Spin conditions in density-matrix bounds: BP⁺ at 2.7 Å, (5e, 7o)

The bond is stretched from 1.85 to 2.7 Å. H is the Coulomb Hamiltonian of 5 electrons in the 7 natural orbitals of a CASSCF/cc-pVTZ solution, averaged equally over ⁴A₂ and ²A₂, with 7 inner orbitals (5 a₁, 1 b₁, 1 b₂) kept full. This finite model is defined by its integrals in double precision, and its lower bounds say nothing about the continuum.

Orbitals (C2v labels; main atomic weights):
1 (a₁): B 2sσ
2 (b₁), 3 (b₂): P 3pπ
4 (a₁): σ; P 3p 50%, B 2p 40%
5 (a₁): σ*; B 2p 55%, P 3p 37%
6 (b₁), 7 (b₂): B 2pπ

The determinant Φ with occupations |2111000⟩ and unpaired spins up lies at −364.9683 hartree. E is H's lowest quartet eigenvalue, in millihartree (mEh) from there, and −E will be called the correlation energy. How much does each way of imposing the spin tighten the lower bound, and can the bounds order the quartet and the doublet of this H?

Energy bounds are rounded outwards (lower ones down, upper ones up). The gaps and percentages that follow come from the printed numbers.

⟨H⟩ is linear in the one- and two-electron density matrices (the moments), so its minimum under conditions that every state obeys is a lower bound, here certified in interval arithmetic. The minimizing moments are called the optimum. With annihilators a, occupations n = a†a and their total N, ⟨B†B⟩ ≥ 0 for any linear combination B of monomials aa (D), a†a† (Q) or a†a (G). For aaa (T1) or a†aa (T2), the three-electron terms cancel in ⟨B†B + BB†⟩ ≥ 0. T2′ is ⟨B†B + CC†⟩ ≥ 0, where C is of type a†aa and B adds single annihilators to it.

Full CI (64 ⁴A₂ functions) gives a state Ψ with the leading weights |2111000⟩ 0.892, |1111100⟩ 0.023, |0111020⟩ 0.021, |0111002⟩ 0.021, |0111200⟩ 0.0087, |1112000⟩ 0.0082 and occupations 1.845, 0.999, 0.999, 0.991, 0.053, 0.057, 0.057. Ψ proves E ≤ −63.010 and is numerically exact, so a lower bound's gap to that is its own slack. The lowest doublet (²A₂, led by |2111000⟩ 0.902, |1111100⟩ 0.028) is at most −19.292 and the lowest sextet (⁶B₁, led by |1111001⟩ 0.992, |1110101⟩ 0.0049) is at most 105.1.

With only ⟨X(N − 5)⟩ = 0, for X = 1 or a†a, every spin is admitted. ⟨X(S_z − 3/2)⟩ = 0 admits every S ≥ 3/2. ⟨S²⟩ = 15/4 on spin-averaged moments admits mixtures, such as 5/8 doublet and 3/8 sextet (5/8×3/4 + 3/8×35/4 = 15/4). Those trial states give 5/8×(−19.292) + 3/8×105.1 ≈ 27.4, which is above E, so this mixture does no harm. One can also fix ⟨S²⟩ together with any S_z of the quartet. In the top component, S_z = 3/2, which is Ψ's and has 4 ↑ and 1 ↓ electrons, ⟨S₋S₊⟩ = 15/4 − 3/2×5/2 = 0, so ⟨XS₊⟩ = 0 as well.

Lower bounds on E, with gaps over the correlation energy (– was not run):
imposed | moments | DQG | DQG+T1 | DQG+T1+T2′ | seconds | ⟨S²⟩ at DQG
no spin | 209 | −83.4 (32%) | −80.36 (28%) | −65.02 (3.2%) | 0.2/0.3/1.3 | 3.34
S², averaged | 209 | −82.11 (30%) | −79.22 (26%) | −64.861 (2.9%) | 0.2/0.3/1.3 | 3.75
S_z = 3/2 alone | 503 | −64.849 (2.9%) | −63.813 (1.3%) | – | 0.5/1.2 | 3.76
S², S_z = 1/2 | 503 | −80.18 (27%) | −77.07 (22%) | – | 0.4/0.9 | 3.75
S², S_z = 3/2, S₊ | 503 | −64.709 (2.7%) | −63.795 (1.2%) | −63.093 (0.13%) | 0.6/1.1/6.2 | 3.75

The top component closes 91% of the averaged DQG gap. In a true quartet, the projection theorem gives that component's n↑, n↓ = n/2 ± 2/5 ⟨s·S⟩ for an orbital with occupation n and spin s. At the DQG optima (uncertified):
orbital | n↑, n↓ in Ψ | top component | averaged n | averaged ⟨s·S⟩ | implied n↑, n↓
1 | 0.940, 0.905 | 0.940, 0.903 | 1.827 | 0.056 | 0.936, 0.891
2 | 0.998, 0.001 | 0.992, 0.001 | 0.988 | 1.260 | 0.998, −0.010
3 | 0.998, 0.001 | 0.992, 0.001 | 0.988 | 1.260 | 0.998, −0.010
4 | 0.965, 0.026 | 0.959, 0.027 | 0.960 | 1.120 | 0.928, 0.032
5 | 0.039, 0.013 | 0.044, 0.015 | 0.083 | 0.012 | 0.046, 0.037
6 | 0.030, 0.027 | 0.036, 0.027 | 0.077 | 0.021 | 0.047, 0.030
7 | 0.030, 0.027 | 0.036, 0.027 | 0.077 | 0.021 | 0.047, 0.030
No quartet has n₂↓ = −0.010 or n₃↓ = −0.010.

With S_z = 3/2 alone, the DQG optimum breaks ⟨XS₊⟩ = 0 for X = a†₄↓a₄↑.
term of XS₊ | Ψ | that optimum
a†₁↑a†₄↓a₄↑a₁↓ | −0.008 | −0.008
a†₂↑a†₄↓a₄↑a₂↓ | 0.001 | 0.002
a†₃↑a†₄↓a₄↑a₃↓ | 0.001 | 0.002
n₄↓ − n₄↑n₄↓ | 0.014 | 0.020
a†₄↓a†₅↑a₅↓a₄↑ | −0.008 | −0.008
a†₄↓a†₆↑a₆↓a₄↑ | 0.000 | 0.000
a†₄↓a†₇↑a₇↓a₄↑ | 0.000 | 0.000
sum | 0.000 | 0.008

Even in the top component, the DQG optimum violates T1, for example on orbitals 1 [B 2sσ], 4 [σ] and 5 [σ*]. For B = a₅↑a₄↑a₁↑ (braces are anticommutators), {B†, B} = n₁↑n₄↑n₅↑ + (1−n₁↑)(1−n₄↑)(1−n₅↑) = 1 − n₁↑ − n₄↑ − n₅↑ + n₁↑n₄↑ + n₁↑n₅↑ + n₄↑n₅↑ has the mean 0.0001 in Ψ, but −0.0005 in that optimum. Alone, this inequality gives E ≥ −64.700, closing 0.5% of the gap.

There too, the DQG optimum violates T2, for example on orbitals 1 [B 2sσ], 2 [P 3pπ], 4 [σ] and 5 [σ*]. Take B₁ = a†₅↑a₂↑a₁↓, B₂ = a†₄↑a₄↓a₂↑ and B₃ = a†₅↑a₄↓a₂↑.
rounded mean of | Ψ | DQG
{B₁†, B₁} = n₁↓n₂↑(1−n₅↑) + (1−n₁↓)(1−n₂↑)n₅↑ = n₅↑ + n₁↓n₂↑ − n₁↓n₅↑ − n₂↑n₅↑ | 0.8922 | 0.8897
{B₂†, B₂} = n₂↑(1−n₄↑)n₄↓ + (1−n₂↑)n₄↑(1−n₄↓) | 0.0145 | 0.0174
{B₃†, B₃} = n₂↑n₄↓(1−n₅↑) + (1−n₂↑)(1−n₄↓)n₅↑ | 0.0098 | 0.0082
{B₁†, B₂} = [n₂↑ + (1−n₂↑)]a†₁↓a†₄↑a₅↑a₄↓ = a†₁↓a†₄↑a₅↑a₄↓ | −0.1121 | −0.1186
{B₁†, B₃} = −[n₂↑(1−n₅↑) − (1−n₂↑)n₅↑]a†₁↓a₄↓ = −(n₂↑ − n₅↑)a†₁↓a₄↓ | 0.0854 | 0.0744
{B₂†, B₃} = −[n₂↑n₄↓ − (1−n₂↑)(1−n₄↓)]a†₅↑a₄↑ = (1 − n₂↑ − n₄↓)a†₅↑a₄↑ | −0.0107 | −0.0072
For B = B₁ + 5B₂ − 5B₃, the last column gives ⟨B†B + BB†⟩ = 0.8897 + 25×0.0174 + 25×0.0082 − 10×0.1186 − 10×0.0744 + 50×0.0072 = −0.0403, against 0.0597 in Ψ. Alone, this 3×3 block gives E ≥ −64.703, closing 0.4% of the gap.

With averaged moments, the DQG optimum violates T1, for example on orbitals 1 [B 2sσ], 5 [σ*] and 6, 7 [B 2pπ]. Take B₁ = a₇↓a₇↑a₅↑, B₂ = a₆↓a₆↑a₅↑ and B₃ = a₅↑a₁↓a₁↑.
rounded mean of | averaged Ψ | DQG
{B₁†, B₁} = n₅↑n₇↑n₇↓ + (1−n₅↑)(1−n₇↑)(1−n₇↓) = 1 − n₅↑ − n₇↑ − n₇↓ + n₅↑n₇↑ + n₅↑n₇↓ + n₇↑n₇↓ | 0.945 | 0.933
{B₂†, B₂} = n₅↑n₆↑n₆↓ + (1−n₅↑)(1−n₆↑)(1−n₆↓) | 0.945 | 0.933
{B₃†, B₃} = n₁↑n₁↓n₅↑ + (1−n₁↑)(1−n₁↓)(1−n₅↑) | 0.049 | 0.045
{B₁†, B₂} = [n₅↑ + (1−n₅↑)]a†₇↑a†₇↓a₆↓a₆↑ = a†₇↑a†₇↓a₆↓a₆↑ | 0.027 | 0.033
{B₁†, B₃} = [n₅↑ + (1−n₅↑)]a†₇↑a†₇↓a₁↓a₁↑ = a†₇↑a†₇↓a₁↓a₁↑ | −0.139 | −0.162
{B₂†, B₃} = [n₅↑ + (1−n₅↑)]a†₆↑a†₆↓a₁↓a₁↑ = a†₆↑a†₆↓a₁↓a₁↑ | −0.139 | −0.162
For B = B₁ + B₂ + 5B₃, the last column gives ⟨B†B + BB†⟩ = 0.933 + 0.933 + 25×0.045 + 2×0.033 − 10×0.162 − 10×0.162 = −0.183, against 0.389 in the averaged Ψ.

The doublet is bounded with averaged moments and ⟨S²⟩ = 3/4. With the top component's bounds and the two trial energies, that encloses its height above the quartet.
conditions | doublet ≥ | at least | at most
DQG | −57.6 | −57.6 − (−63.010) = 5.410 | −19.292 − (−64.709) = 45.417
DQG+T1 | −55.2 | −55.2 − (−63.010) = 7.810 | −19.292 − (−63.795) = 44.503
DQG+T1+T2′ | −27.44 | −27.44 − (−63.010) = 35.570 | −19.292 − (−63.093) = 43.801
DQG proves that the quartet is the lower of the two in these orbitals, and the last rung pins the splitting to a width of 8.231, or 19% of the trial energies' difference.